Choosing moments to bound the energy of a six-site cluster with 11 bonds in the extended Hubbard model

The six sites have one orbital each, and the 11 bonds are 1–2–3–4–5–6, 1–3, 1–4, 1–6, 2–4, 2–6 and 3–6. The Hamiltonian is H = −t Σ hᵢⱼ + U Σ nᵢ↑nᵢ↓ + V Σ (nᵢ − 1)(nⱼ − 1), where hᵢⱼ = Σσ (c†ᵢσ cⱼσ + h.c.) hops along a bond. Here t = 1, U = 4 and V = 1 on the bonds, so energies are in units of t.

E₀ is the lowest energy of this finite lattice model with three electrons. Which of 10 families of constraints raise a lower bound on it most?

Bounds are rounded outwards (lower ones down, upper ones up). Unless stated otherwise, gaps and percentages come from the printed numbers, and those marked ≤ are rounded up.

The one-electron levels are −3.820, −0.459, 0, 1 (twice) and 2.279, so three free electrons leave an open shell, with one in the orbital at −0.459, at a total of −8.10. With the interaction, the best determinant found gives E₀ ≤ −5.134954, and a numerical eigenvector of spin 1/2 over 90 determinants gives E₀ ≤ −5.328116. Their difference, 0.193162, serves as the correlation energy.

A ground state chosen with total Sᶻ = ½ makes the matrix ⟨A†B⟩ positive semidefinite for A, B in any list of operators, and has ⟨A†(Σnᵢ − 3)⟩ = ⟨A†(Sᶻ − ½)⟩ = 0, so the least ⟨H⟩ under these conditions is a lower bound. The first list has 1, cᵢσ, nᵢ, nᵢ↑nᵢ↓, cᵢ↑cᵢ↓, the spins Sᵢ and their adjoints. Operators that lead to an impossible sector are set to annihilate the state. Averaging over the 12 permutations of the sites that preserve H leaves 68 unknown moments, and the bound is −6.545305. No state has the optimal moments found. They make site 4 empty, single and double with probabilities p₀ = 0.148, p₁ = 0.852 and p₂ = 0.000, for which Cauchy–Schwarz limits √(⟨h₁₄⟩² + ⟨h₂₄⟩² + ⟨h₃₄⟩² + ⟨h₄₅⟩²) to √(8p₁)(√p₀ + √p₂) = 1.00, yet they have √(0.757² + 0.757² + 0.757² + 0.320²) = 1.35.

At site 1 the equations of motion are
  [c₁↑, H] = −c₂↑ − c₃↑ − c₄↑ − c₆↑ + 4n₁↓c₁↑ + φc₁↑,
  [n₁↓c₁↑, H] = 4n₁↓c₁↑ + φn₁↓c₁↑ − (n₁↓c₂↑ − S⁻₁c₂↓ + c†₂↓c₁↑c₁↓) − (n₁↓c₃↑ − S⁻₁c₃↓ + c†₃↓c₁↑c₁↓) − (n₁↓c₄↑ − S⁻₁c₄↓ + c†₄↓c₁↑c₁↓) − (n₁↓c₆↑ − S⁻₁c₆↓ + c†₆↓c₁↑c₁↓),
where φ = (n₂ − 1) + (n₃ − 1) + (n₄ − 1) + (n₆ − 1) is the potential of the other sites.
They suggest some of these 10 candidates, each taken together with adjoints, spin-rotated images and i ↔ j:
- Hubbard operators: nᵢ↓cᵢ↑ on the 6 sites
- bond hops: c†ᵢσ cⱼσ′ on the 11 bonds
- bond pairs: cᵢσ cⱼσ′ on the 11 bonds
- spin-dressed electrons: Sᶻᵢcⱼ↑ + S⁻ᵢcⱼ↓ on the 11 bonds
- charge-dressed electrons: nᵢcⱼ↑ on the 11 bonds
- pair-dressed holes: c†ⱼ↓cᵢ↑cᵢ↓ on the 11 bonds
- assisted hops: Σσ (nᵢ,−σ − ½)c†ᵢσ cⱼσ on the 11 bonds
- spin-dressed Hubbard operators: Sᶻᵢ(nⱼ↓ − ½)cⱼ↑ + S⁻ᵢ(nⱼ↑ − ½)cⱼ↓ on the 11 bonds
- distant spin dressings: Sᶻᵢcₖ↑ + S⁻ᵢcₖ↓ on the 4 pairs i, k two bonds apart
- three-site operators: the spin-½ parts of c†cc, one factor per site, on the 17 connected triples

Each round tries every candidate left. The table gives the share of the remaining gap that it closes, and the best is kept. A row ends when its family is kept. We stop after four rounds. Figures for sets whose bounds aren't printed use unrounded values.

candidate | round 1 | round 2 | round 3 | round 4
Hubbard operators | 42% | 10% | 44% | >99.9%
bond hops | 86%
bond pairs | 49% | 46% | 54% | 74%
spin-dressed electrons | 1% | 37% | 65% | 90%
charge-dressed electrons | 35% | 35% | 83%
pair-dressed holes | 30% | 12% | 57% | >99.9%
assisted hops | 40% | 33% | 33% | 96%
spin-dressed Hubbard operators | 0.4% | 0% | 18% | 72%
distant spin dressings | 0.3% | 4% | 11% | 24%
three-site operators | 32% | 79%

round | added | moments | largest block | seconds for the kept set | E₀ ≥ | gap/correlation energy
1 | bond hops | 185 | 29 | 0.2 | −5.500474 | 89%
2 | three-site operators | 606 | 37 | 2.5 | −5.364387 | 19%
3 | charge-dressed electrons | 791 | 46 | 5.2 | −5.334118 | 3.1%
4 | pair-dressed holes | 804 | 55 | 7.9 | −5.328119 | ≤0.01%

The spin-dressed electrons work together with the bond hops: they raise the bound by 0.009 in round 1, but by 0.063 in round 2. Once the charge-dressed electrons are in, the gain from spin-dressed electrons falls from 0.023 to 0.005.

Here are some uncertified moments of the optima found, beside the symmetry-averaged trial state's.

moment | round 1 | round 2 | round 4 | trial state
⟨n₁⟩ | 0.433 | 0.418 | 0.406 | 0.406
⟨n₄⟩ | 0.718 | 0.814 | 0.861 | 0.861
⟨n₅⟩ | 0.266 | 0.120 | 0.060 | 0.060
⟨n₁↑n₁↓⟩ | 0.021 | 0.022 | 0.025 | 0.025
⟨n₄↑n₄↓⟩ | 0.044 | 0.062 | 0.071 | 0.071
⟨n₅↑n₅↓⟩ | 0.0004 | 0.0001 | 0.0003 | 0.0003
⟨h₁₂⟩ | 0.835 | 0.810 | 0.802 | 0.802
⟨h₁₄⟩ | 0.689 | 0.714 | 0.731 | 0.731
⟨h₄₅⟩ | 0.440 | 0.335 | 0.292 | 0.292

The mean occupations per one-electron orbital, each rounded on its own, are:

level | round 1 | round 2 | round 4 | trial state
−3.820 | 1.954 | 1.940 | 1.948 | 1.948
−0.459 | 0.289 | 0.101 | 0.016 | 0.016
0.000 | 0.704 | 0.911 | 1.000 | 1.000
1.000 | 0.015 | 0.012 | 0.005 | 0.005
2.279 | 0.022 | 0.023 | 0.026 | 0.026

With the multipliers checked in interval arithmetic, the families kept give −5.328119 ≤ E₀ ≤ −5.328116. For other values of V, here is the bracket with the first list and Hubbard operators, and the share of it that one more family closes.

V | 0 | 0.5 | 2 | 4
E₀ ≤ | −7.329 | −6.199 | −4.281 | −3.257
E₀ ≥ | −7.407 | −6.607 | −5.658 | −6.711
bond hops | 38% | 77% | 93% | 71%
bond pairs | 0.1% | 39% | 68% | 90%
spin-dressed electrons | 64% | 28% | 7% | 5%
charge-dressed electrons | 54% | 81% | 94% | 98%
pair-dressed holes | 39% | 10% | 9% | 18%
assisted hops | 0% | 23% | 22% | 22%
spin-dressed Hubbard operators | 12% | 6% | 2% | 2%
distant spin dressings | 56% | 15% | 1% | 2%
three-site operators | 89% | 77% | 61% | 55%